Eleven impenetrable particles of unequal masses

Point particles of masses 4, 1, 2, 2, 1, 1, 3, 2, 4, 6 and 6 keep that order in a hard box of length 1. H = −Σ(1/mᵢ)∂ᵢ², and ψ vanishes at every contact, so this is a billiard in an 11-simplex. Bound its ground energy E, in units of π².

Bounds are rounded outwards (lower ones down, upper ones up). Percentages come from the printed bounds.

Equal masses m are free fermions with E = 506/m, and adding mass lowers E, so 253/3 ≤ E ≤ 506.

Let s₀, …, s₁₁ be the gaps. Their product φ is positive, and its local energy Hφ/φ, whose minimum is a lower bound (Barta), is 1/(2s₀s₁) + 2/(s₁s₂) + 1/(s₂s₃) + 1/(s₃s₄) + 2/(s₄s₅) + 2/(s₅s₆) + 2/(3s₆s₇) + 1/(s₇s₈) + 1/(2s₈s₉) + 1/(3s₉s₁₀) + 1/(3s₁₀s₁₁). Apply AM–GM with the weights (5, 8, 5, 5, 7, 8, 4, 6, 4, 3, 5)/60. The resulting monomial is least at s = (5, 13, 13, 10, 12, 15, 12, 10, 10, 7, 8, 5)/120, so π²E ≥ 8×60³/(5¹⁰·7¹⁴·8²⁴·10⁴⁰·12³⁴·13²⁶·15¹⁵·16⁴·18³·20⁵·30⁵)^(1/60), or E ≥ 137.6.

Dropping the kinetic energy of every (k + 1)-th particle turns it into a wall that may stand anywhere. A block between walls costs e/length², and by Hölder the blocks together cost at least (Σ∛e)³. Unequal blocks are triangles and tetrahedra, certified by finite elements. Their e and all cube roots are rounded down.

k | frozen particles | blocks' masses and e | cost
1 | 1, 3, 5, 7, 9, 11 | (1) 1; (2) 1/2; (1) 1; (2) 1/2; (6) 1/6 | (1 + 0.793 + 1 + 0.793 + 0.550)³ ≥ 70.75
1 | 2, 4, 6, 8, 10 | (4) 1/4; (2) 1/2; (1) 1; (3) 1/3; (4) 1/4; (6) 1/6 | (0.629 + 0.793 + 1 + 0.693 + 0.629 + 0.550)³ ≥ 79.17
2 | 1, 4, 7, 10 | (1, 2) 3.643; (1, 1) 5; (2, 4) 1.821; (6) 1/6 | (1.538 + 1.709 + 1.221 + 0.550)³ ≥ 126.3
2 | 2, 5, 8, 11 | (4) 1/4; (2, 2) 5/2; (1, 3) 3.111; (4, 6) 1.031 | (0.629 + 1.357 + 1.459 + 1.010)³ ≥ 88.41
2 | 3, 6, 9 | (4, 1) 2.812; (2, 1) 3.643; (3, 2) 2.062; (6, 6) 5/6 | (1.411 + 1.538 + 1.272 + 0.941)³ ≥ 137.5
3 | 1, 5, 9 | (1, 2, 2) 9.163; (1, 3, 2) 8.346; (6, 6) 5/6 | (2.092 + 2.028 + 0.941)³ ≥ 129.6
3 | 2, 6, 10 | (4) 1/4; (2, 2, 1) 9.163; (3, 2, 4) 4.873; (6) 1/6 | (0.629 + 2.092 + 1.695 + 0.550)³ ≥ 122.4
3 | 3, 7, 11 | (4, 1) 2.812; (2, 1, 1) 11.25; (2, 4, 6) 4.058 | (1.411 + 2.240 + 1.595)³ ≥ 144.3
3 | 4, 8 | (4, 1, 2) 7.369; (1, 1, 3) 10.12; (4, 6, 6) 2.713 | (1.945 + 2.163 + 1.394)³ ≥ 166.5

Each particle moves in k of its k + 1 rows, so E ≥ 70.75 + 79.17 ≥ 149.9, E ≥ (126.3 + 88.41 + 137.5)/2 ≥ 176.1 and E ≥ (129.6 + 122.4 + 144.3 + 166.5)/3 ≥ 187.6. From above, try Πsᵃ, with a power a for each gap.

gap | adjacent Σ1/m | a | Σ(1/m)/(2a − 1) | mean s
s₀ | 1/4 | 1 | 1/4 | 3/47.5 = 0.063
s₁ | 1/4 + 1 = 5/4 | 7/4 | 1/2 | 4.5/47.5 = 0.095
s₂ | 1 + 1/2 = 3/2 | 7/4 | 3/5 | 4.5/47.5 = 0.095
s₃ | 1/2 + 1/2 = 1 | 3/2 | 1/2 | 4/47.5 = 0.084
s₄ | 1/2 + 1 = 3/2 | 7/4 | 3/5 | 4.5/47.5 = 0.095
s₅ | 1 + 1 = 2 | 2 | 2/3 | 5/47.5 = 0.105
s₆ | 1 + 1/3 = 4/3 | 7/4 | 8/15 | 4.5/47.5 = 0.095
s₇ | 1/3 + 1/2 = 5/6 | 3/2 | 5/12 | 4/47.5 = 0.084
s₈ | 1/2 + 1/4 = 3/4 | 3/2 | 3/8 | 4/47.5 = 0.084
s₉ | 1/4 + 1/6 = 5/12 | 5/4 | 5/18 | 3.5/47.5 = 0.074
s₁₀ | 1/6 + 1/6 = 1/3 | 1 | 1/3 | 3/47.5 = 0.063
s₁₁ | 1/6 | 1 | 1/6 | 3/47.5 = 0.063

With Σ(2a + 1) = 47.5 and the fourth column's sum, Dirichlet's integral gives π²E ≤ 46.5×45.5×(1879/360)/4. A polynomial factor improves on it:

degree | terms | E ≤ | excess over 187.6 | time
0 | 1 | 279.8 | 49% | 10 ms
1 | 12 | 273.3 | 46% | 10 ms
2 | 78 | 255.5 | 36% | 30 ms
3 | 364 | 247.6 | 32% | 0.4 s

So 187.6 ≤ E ≤ 247.6, where the lower bound is that of k = 3. The last trial state has the mean gaps (0.058, 0.095, 0.101, 0.089, 0.102, 0.113, 0.098, 0.083, 0.080, 0.067, 0.062, 0.052).